Density-matrix conditions for an 11-site piece of the triangular lattice in the Hubbard model

The sites, with one orbital each, lie on a triangular grid:

 1   2           3
   4   5   6   7   8
         9  10
          11

The 17 nearest-neighbour bonds are 1–2, 4–5–6–7–8, 9–10–11, 1–4, 2–4, 2–5, 3–7, 3–8, 5–9, 6–9, 6–10, 7–10 and 9–11. The Hamiltonian is H = −t Σ hᵢⱼ + U Σ nᵢ↑nᵢ↓, where hᵢⱼ = Σσ (c†ᵢσ cⱼσ + h.c.) hops along a bond. Here t = 1 and U = 4, so energies are in units of t.

We bound E₀, the lowest energy of this finite lattice model with nine electrons and any spin, by minimizing ⟨H⟩ under conditions that every two-electron density matrix obeys. The dual solutions are verified in interval arithmetic.

Bounds are rounded outwards (lower ones down, upper ones up). Gaps, gains and their percentages come from the printed numbers.

The one-electron levels are −3.453, −2.479, −1.804, −0.485, 0, 0.858, 1 (twice), 1.521, 1.842 and 2, so nine free electrons leave an open shell, with one in the orbital at 0. The best determinant found gives E₀ ≤ −9.619 and a Lanczos vector of spin 1/2 over 152,460 determinants gives E₀ ≤ −11.092, a correlation energy of 1.473.

Averaged over spin rotations and the four permutations of the sites that preserve H, the one- and two-electron density matrices have 2023 distinct entries, which fix ⟨H⟩ and are tied by ⟨Σnᵢ⟩ = 9 and ⟨c†c(Σnᵢ − 9)⟩ = 0. Condition D asks for ⟨A†A⟩ ≥ 0 for every combination A of products cc, which gives blocks of 66 singlet and 55 triplet pairs. Alone, it lets all 36 electron pairs take the ground state of two electrons with the one-body terms divided by 8. That energy is at least −0.7749 for a singlet and −0.7416 for a triplet, so E₀ ≥ 36×(−0.7749) = −27.8964. This puts 7.84 electrons in one orbital.

Q does the same for c†c†, and G for c†c less a constant, with 121 charge and 121 spin operators. T1 and T2 ask for ⟨A†A + AA†⟩ ≥ 0 with A made of ccc or of c†cc, in which three-electron terms cancel. Here their terms lie on at most two sites or on one of the 26 connected triples. Symmetry splits the blocks further.

conditions | largest block | seconds | E₀ ≥ | gap/correlation energy
DQ | 47 | 3.3 | −14.017 | 199%
DG | 83 | 4.4 | −12.013 | 63%
DQG | 83 | 5.8 | −11.882 | 54%
DQG + T1 | 113 | 9.1 | −11.697 | 41%
DQG + T2 terms within a bond | 87 | 6.5 | −11.858 | 52%
DQG + T2 terms on any two sites | 231 | 11 | −11.727 | 43%
DQG + T1 + T2 | 348 | 22 | −11.471 | 26%
DQG at Sᶻ = ½, without the spin average | 165 | 83 | −11.779 | 47%

The optima found violate the missing conditions by these lowest eigenvalues, for A with a unit vector of coefficients over distinct products of spin orbitals.

optimum | Q (singlet, triplet) | G (charge, spin) | T1 (spin ½, 3/2) | T2 (spin ½, 3/2)
D | −3.3, −3.3 | −7.6, −27 | −3.0, −2.5 | −17, −17
DQ | imposed | −0.30, −0.44 | −0.085, −0.043 | −0.45, −0.46
DG | −0.088, ≥ 0 | imposed | −0.037, −0.016 | −0.050, −0.029
DQG | imposed | imposed | −0.036, −0.015 | −0.043, −0.029
DQG + T1 | imposed | imposed | imposed | −0.027, −0.022

A most violated T2 operator at the DQG optimum has 3%, 70% and 27% of its weight on one, two and three sites. Of the 0.411 that T1 and T2 gain together, T1 alone brings 45% and T2 within bonds 6%. Taking one block out of DQG lowers its unrounded bound by 0.460 for G's spin block, 0.380 for D's singlets, 0.131 for Q's singlets, 0.051 for G's charge block and 0.013 for D's triplets, and by under 0.001 for Q's triplets. Some of the uncertified optimal moments compare with the symmetry-averaged trial state's as follows.

moment | DQ | DQG | all five | trial state
⟨n₁⟩ | 0.832 | 0.844 | 0.833 | 0.826
⟨n₂⟩ | 0.719 | 0.711 | 0.701 | 0.687
⟨n₃⟩ | 0.806 | 0.825 | 0.833 | 0.833
⟨n₅⟩ | 0.894 | 0.879 | 0.877 | 0.902
⟨n₆⟩ | 0.855 | 0.841 | 0.838 | 0.839
⟨n₁↑n₁↓⟩ | 0.015 | 0.043 | 0.053 | 0.062
⟨n₂↑n₂↓⟩ | 0.006 | 0.042 | 0.049 | 0.053
⟨n₃↑n₃↓⟩ | 0.014 | 0.048 | 0.057 | 0.063
⟨n₅↑n₅↓⟩ | 0.034 | 0.074 | 0.090 | 0.118
⟨n₆↑n₆↓⟩ | 0.025 | 0.055 | 0.069 | 0.091
⟨h₁₂⟩ | 0.975 | 0.911 | 0.918 | 0.952
⟨h₂₄⟩ | 1.262 | 1.184 | 1.185 | 1.248
⟨h₂₅⟩ | 0.655 | 0.700 | 0.714 | 0.681
⟨h₃₇⟩ | 0.896 | 0.848 | 0.814 | 0.787
⟨h₃₈⟩ | 1.363 | 1.231 | 1.263 | 1.344
⟨S₁·S₂⟩ | −0.344 | −0.178 | −0.157 | −0.150
⟨S₂·S₄⟩ | −0.595 | −0.249 | −0.234 | −0.245
⟨S₂·S₅⟩ | −0.158 | −0.103 | −0.093 | −0.067
⟨S₃·S₇⟩ | −0.313 | −0.138 | −0.108 | −0.080
natural occupation 4 | 1.783 | 1.533 | 1.508 | 1.707
natural occupation 5 | 0.905 | 0.962 | 1.048 | 0.987
natural occupation 6 | 0.125 | 0.223 | 0.215 | 0.196

As the electron number N varies, the first three rungs give these lower bounds.

N | best determinant | trial spin | E₀ ≤ | DQ | DG | DQG | last gap/correlation energy
5 | −11.521 | 1/2 | −12.140 | −12.841 | −12.236 | −12.205 | 11%
6 | −12.093 | 0 | −13.121 | −14.283 | −13.244 | −13.202 | 7.9%
7 | −11.835 | 1/2 | −13.005 | −14.760 | −13.343 | −13.278 | 23%
8 | −11.067 | 0 | −12.407 | −14.680 | −12.965 | −12.860 | 34%
9 | −9.619 | 1/2 | −11.092 | −14.017 | −12.013 | −11.882 | 54%
10 | −7.886 | 0 | −9.554 | −12.825 | −10.534 | −10.409 | 51%
11 | −5.990 | 1/2 | −7.452 | −10.806 | −8.524 | −8.322 | 60%